The saturation field of the Kondo lattice model on a chain with pentagons and three sites per cell

Spin-½ electrons move on an infinite one-dimensional lattice with sites A, B and C in each cell. Each site i also has a localized spin ½, labelled i′. Each cell's bonds, with the far end's cell offset in brackets, are of three types:
  α: A–B
  β: B–C, C–B(1)
  γ: A–A(1)
Coordination numbers are 3 for A and B, and 2 for C.

  H = −Σ_bonds t T_ij + Σ_sites J_K S_i·S_i′,

with T_ij = Σ_σ (c†_iσ c_jσ + h.c.), n_i = n_i↑ + n_i↓ and S_i the spin at i. Here t = 1 and J_K = 4. There is n = 1 electron per site. A field adds −ω times the total Sᶻ. What is the least ω = ω_c at which the state with all spins up is a ground state?

Bounds are rounded outwards (lower ones down, upper ones up), and Lanczos's values of Δ up. Percentages come from the printed bounds.

A lower bound on ω_c. The polarized state cannot hop, and is an eigenstate of H with energy 1 per site. If one flipped spin changes H by Δ, a dilute gas of them wins for ω < −Δ. Apply 3 S⁻_A − S⁻_A′ − S⁻_B, summed over the cells R with phase exp(ikR) at k = π. Lanczos's recursion from this state has the diagonal elements −34/11, −2064/2101, ≈−2.8759, ≈−1.2862, ≈−2.5718 and squared couplings 1528/121, ≈6.7878, ≈7.0029, ≈7.7833. Numbers marked ≈ are rounded from exact fractions, which the later steps use. Two vectors give Δ ≤ −5.7433, and further ones −6.5229, −6.8471 and −7.0255.
A larger basis has every configuration, up to translation, that H reaches in a few steps from a flip within one site. With 144 of them, the lowest Δ is about −6.893 at k = 0, −6.853 at π/6, −6.737 at π/3, −6.592 at π/2, −6.843 at 2π/3, −7.099 at 5π/6 and −7.191 at π. At k = π the proved bounds are:
steps | configurations | ω_c is at least
1 | 14 | 5.8507
2 | 28 | 6.6774
3 | 42 | 6.9521
4 | 56 | 7.0665
6 | 90 | 7.1565
9 | 144 | 7.1906
12 | 198 | 7.1995
The flip can also fall apart. A hole at k = π changes H by at most −3.4142, and a distant down electron at k = 0 by at most −3.7615, so ω_c ≥ 7.1757, which is no better.

An upper bound. Spread the terms of one cell of H − ωSᶻ − μ Σ n_i over equivalent places in a cluster operator h, or in several (I, II, …). The whole is then a positive sum of symmetric copies of these, so if all spins up is lowest in each, it is an exact ground state. The table has the least ω for which this was proved, with each type of term's total shared equally and with the shares optimized. In equal sharing, each of several clusters counts once for every symmetric copy that it has per cell. Sites are named by position, so B1 is site B of cell 1.
row | sites | bonds | equal weights | optimized | excess over 7.1995 | seconds
(a) | A0 B0; B0 C0; A0 A1 | 1α; 1β; 1γ | 8.325 | 7.836 | 8.8% | 0.1
(b) | A0 B0 C0; A0 B0 A1 | 1α 1β; 1α 1γ | 8.755 | 7.753 | 7.7% | 0.3
(c) | A0 B0 C0 A1 | 1α 1β 1γ | 7.864 | 7.725 | 7.3% | 0.6

Row (a), with sites numbered from 1 as listed, has bonds α 12 in I, β 12 in II and γ 12 in III. At ω = 7.84 and μ = 0, take
  h on I = −T_12 + 4 S_2·S_2′ − 1.48 Sᶻ_1 − 0.001 Sᶻ_1′ − 4.976 Sᶻ_2 − 7.837 Sᶻ_2′.
  h on II = −2 T_12 + 4 S_2·S_2′ − 2.864 Sᶻ_1 − 0.003 Sᶻ_1′ − 7.84 Sᶻ_2 − 7.84 Sᶻ_2′.
  h on III = −T_12 + 4(S_1·S_1′ + S_2·S_2′)/2 − 6.36(Sᶻ_1 + Sᶻ_2)/2 − 7.839(Sᶻ_1′ + Sᶻ_2′)/2.
All spins up has −6.147, −8.2735 and −6.0995. With Sᶻ lower by ½, 1, 3/2, … the lowest levels exceed that by about 0.05, 0.001, 0.05, 0.003, 1.90, 3.36, 10.48, 14.29 on I; 0.04, 0.003, 0.05, 0.006, 3.83, 5.86, 12.72, 18.55 on II; 0.09, 0.001, 1.76, 2.64, 5.84, 7.68, 11.11, 14.20 on III. So ω_c ≤ 7.84. The table's 7.836 has a separate certificate, not shown, with less rounded coefficients.

Row (c) has bonds α 12, β 23, γ 14. At ω = 7.73 and μ = 0, take
  h = −T_12 − 2 T_23 − T_14 + 3.485 S_1·S_1′ + 0.515 S_4·S_4′ + 4 S_2·S_2′ + 4 S_3·S_3′ − 5.528 Sᶻ_1 − 2.202 Sᶻ_4 − 6.732 Sᶻ_1′ − 0.998 Sᶻ_4′ − 7.73 Sᶻ_2 − 7.73 Sᶻ_2′ − 7.73 Sᶻ_3 − 7.73 Sᶻ_3′.
All spins up has −20.19. The levels exceed that by about 0.06, 0.003, 0.76, 0.87, 1.79, 2.55, 4.83, 6.60, 10.30, 12.13, 17.81, 21.76, 27.49, 31.92, 39.35, 46.38. So ω_c ≤ 7.73. The table's 7.725 has a separate certificate.

Row (c) is best, and equal weights reach only 7.864. Result: 7.1995 ≤ ω_c ≤ 7.725. So no larger complex can lie more than 0.5255 per flip below the best of the trial states. The upper bound comes from the separate certificate for row (c).